Free energy of the spin-½ Ising model in a tilted field on the edge-decorated diamond lattice with two types of bond at T = 3/2

The infinite edge-decorated diamond lattice has sites A to F in each cell (x,y,z). With a bare letter meaning cell 0, the bonds of type 1 are the translates of A–B, A–F(0,0,−1), B–C, B–D, C–F(0,−1,0) and D–F; those of type 2 are the translates of B–E(−1,0,0) and E–F. Each site has Pauli matrices X, Y, Z, and H is the sum of ZᵢZⱼ over bonds of type 1, −(1/2) ZᵢZⱼ over bonds of type 2 and −2 Xᵢ − Zᵢ over sites. Bound f = −T ln tr e^(−H/T) per site.

Bounds are rounded outwards (lower ones down, upper ones up). Gaps and their scale Δ come from the printed numbers, and Δ is rounded up.

Cover the lattice with copies of a tile of N sites. The product of their Gibbs states gives Nf ≤ −T ln tr e^(−H_tile/T) + ⟨cut bonds⟩ (Gibbs–Bogoliubov). For a lower bound, put bonds related by H's symmetries in one class, and divide each coupling in the tile by the share of its class that the tiles keep. H is then the mean of that tiling's symmetric images, and as f is concave in H, Nf is at least the scaled tile's free energy.

The tile 1 = A, 2 = B, 3 = C, 4 = D, 5 = E, 6 = F has the trace e^(9.03) + e^(7.32) + e^(6.51) + e^(6.02) + e^(5.98) + … ≈ 12297, and the cut bonds add 0.252, so f ≤ −2.3122. Scaling 1–2, 2–3, 2–4, 4–6 by 3/2 and 5–6 by 2 makes the trace e^(9.50) + e^(8.22) + e^(7.15) + e^(6.34) + e^(6.32) + … ≈ 20794, so f ≥ −2.4857.

Now order the sites by z, then y, then x, then letter. Give each a shield, a few earlier sites, and let h be its bonds to earlier sites plus its field. By strong subadditivity, f is at least the mean over sites of ⟨h⟩ − T[S(site and shield) − S(shield)]. Each term alone is at least −T ln λmax(R), where R is e^(−h/T) traced over the site.
A has the earlier neighbour F(0,0,−1), and R has eigenvalues 4.057, 6.742. Its shield then grows by E(−1,0,0), F(0,−1,0).
B has the earlier neighbours A, E(−1,0,0), and R has eigenvalues 4.206 (×2), 5.483, 8.570. Its shield then grows by F(0,−1,0).
C has the earlier neighbours B, F(0,−1,0), and R has eigenvalues 4.665 (×3), 11.15.
D has the earlier neighbour B, and R has eigenvalues 4.057, 6.742. Its shield then grows by F(0,1,−1), F(1,−1,0).
E has no earlier neighbour, and R = 4.665. Its shield then grows by D, F(1,−1,0), F(1,0,−1).
F has the earlier neighbours E, D, and R has eigenvalues 4.206 (×2), 5.483, 8.570. Its shield then grows by F(0,1,−1).
So −(1/4) ln(6.742 × 8.570 × 11.15 × 6.742 × 4.665 × 8.570) gives f ≥ −3.02. The Markov entropy decomposition instead minimizes that mean over density matrices that agree wherever their images under H's symmetries overlap, with shields grown to k sites. Its gap to the best tiling's f ≤ −2.3122 is given relative to Δ = 1.35, the most that the best lower bound lets f lie below −T ln 2.
k | unknown averages | f ≥ | gap/Δ | time
1 | 49 | −2.4060 | 6.9% | 0.2 s
2 | 110 | −2.4044 | 6.8% | 0.3 s
3 | 485 | −2.3873 | 5.6% | 1 s

These are some uncertified averages in the density matrices that attain those bounds.
average | k = 1 | k = 2 | k = 3
⟨ZZ⟩ on A, B | −0.301 | −0.299 | −0.258
⟨ZZ⟩ on B, E(−1,0,0) | 0.213 | 0.195 | 0.191
⟨X⟩ on A | 0.766 | 0.767 | 0.777
⟨Z⟩ on A | 0.216 | 0.215 | 0.221
⟨X⟩ on B | 0.730 | 0.732 | 0.757
⟨Z⟩ on B | 0.129 | 0.131 | 0.140
⟨X⟩ on E | 0.781 | 0.782 | 0.780
⟨Z⟩ on E | 0.415 | 0.419 | 0.423
⟨ZZ⟩ on A, E(−1,0,0) | −0.014 | 0.022 | 0.043

With translations as the only lattice symmetry, k = 2 gives −2.4121. For comparison, the high-temperature series −T ln 2 − (73/24)T⁻¹ + (5/6)T⁻² + (1481/576)T⁻³ is no bound. It is set beside the bounds on f here.
T | k = 2 ≥ | tiles ≤ | series
6 | −4.647 | −4.602 | −4.631
3 | −2.954 | −2.881 | −2.906
3/2 | −2.405 | −2.312 | −1.935
3/4 | −2.310 | −2.207 | 3.001
3/8 | −2.313 | −2.200 | 46.312